Quantum free energy of a curved valley at T = 1/3

With ħ and Boltzmann's constant 1, H = (p_x² + p_y²)/2 + V on the whole plane, and V = 2x² + 2y² + (1/8)(x² − 2y)². Bound F = −T ln Z, where Z = tr e^(−H/T).

Bounds are rounded outwards (lower ones down, upper ones up), and the gaps between them come from the printed numbers, unless stated otherwise.

Expanded, V = (1/8)x⁴ − (1/2)x²y + 2x² + (5/2)y².

Take a Gaussian state centred at (0, 1/30) with covariances [7/30, 0; 0, 7/30] in position and [15/14, 0; 0, 15/14] in momentum. By Wick, ⟨x⁴⟩ ≈ 0.1633333, ⟨x²y⟩ ≈ 0.0077778, ⟨x²⟩ ≈ 0.23333333 and ⟨y²⟩ ≈ 0.23444444, so ⟨H⟩ ≈ 1.0714286 + 0.0204167 − 0.0038889 + 0.4666667 + 0.5861111 ≈ 2.14073. The covariances' product has eigenvalues (n + ½)² = 1/4, 1/4, and those Bose occupations give the entropy S = Σ[(n + 1)ln(n + 1) − n ln n] = 0. Any state has ⟨H⟩ − TS ≥ F (Gibbs–Bogoliubov), so F ≤ 2.1408.

Oscillator states |n,m⟩ of frequencies 2 and 9/4 have ⟨H⟩ = (3/64)n² + (131/64)n + (161/72)m + 2467/1152, whose lowest values are 2.141, 4.235, 4.378, 6.423, 6.471, 6.614. By Peierls's inequality their Boltzmann factors sum to at most Z, so all those with n, m ≤ 17 together give F ≤ 2.1405.

From below, V = (25/12)x² + 2y² − (1/6)y − 1/72 + P with P = (1/8)(x² − 2y − 1/3)² ≥ 0. Dropping P lowers every level, and leaves a harmonic well with floor −5/288 at (0, 1/24) and ω² = 4, 25/6. The floor plus Σ T ln(2 sinh(ω/2T)), about −0.0174 + 0.9992 + 1.0199, gives F ≥ 2.0017.

Golden–Thompson, tr e^(A+B) ≤ tr e^A e^B, puts F above its classical value: Z ≤ (T/2π) ∫e^(−V/T). The first factor is 0.05305, and interval arithmetic puts the integral at most 0.4656, so F ≥ 1.2336.

Jensen's inequality for paths about their centroid (Feynman–Hibbs) smears V with variance 1/(12T) = 1/4 into (1/8)x⁴ − (1/2)x²y + (35/16)x² + (5/2)y² − (1/8)y + 147/128. The same formula then bounds Z from below, with an integral of at least 0.014316, so F ≤ 2.3943.

Another split, picked for its gap in a larger basis, is V = (9/4)x² + 2y² − (1/2)y − 1/8 + P with P = (1/8)(x² − 2y − 1)². Now keep P, and let Π project on the harmonic well's states of few quanta. The levels of ΠHΠ bound F from above. Replacing P by the smaller PΠ(ΠPΠ)⁻¹ΠP (Bazley–Fox) bounds it from below, and changes only finitely many harmonic levels, so the rest sum exactly. Gaps are relative to the estimated mean energy above V's minimum, Δ ≈ 2.14.
quanta | states | F ≥ | F ≤ | gap/Δ | time
1 | 3 | 2.1362 | 2.1428 | 0.31% | <0.01 s
2 | 6 | 2.1367 | 2.1382 | 0.070% | <0.01 s
4 | 15 | 2.136827 | 2.136841 | 0.00065% | <0.01 s
6 | 28 | 2.1368281 | 2.1368289 | 3.7×10⁻⁵% | <0.01 s
8 | 45 | 2.1368282 | 2.1368283 | 4.7×10⁻⁶% | <0.01 s
With 15 states the first levels lie in [2.1379, 2.1380], [4.2114, 4.2122], [4.3697, 4.3700], [6.357, 6.365], [6.435, 6.442], [6.601, 6.608]. With the first split, 45 states would leave an unrounded gap of 1.0×10⁻⁶% of Δ.

These are the bounds on F over a range of temperatures, with each simple method's parameters chosen anew.
T | harmonic: F ≥ | classical: F ≥ | 45 states | Gaussian: F ≤ | Peierls: F ≤ | Hibbs: F ≤
2/3 | 1.937 | 1.547 | [2.083, 2.084] | 2.089 | 2.090 | 2.129
1/3 | 2.001 | 1.233 | [2.136, 2.137] | 2.141 | 2.141 | 2.395
1/6 | 2.005 | 0.847 | [2.137, 2.138] | 2.141 | 2.140 | 3.199
1/12 | 2.005 | 0.539 | [2.137, 2.138] | 2.141 | 2.140 | 5.402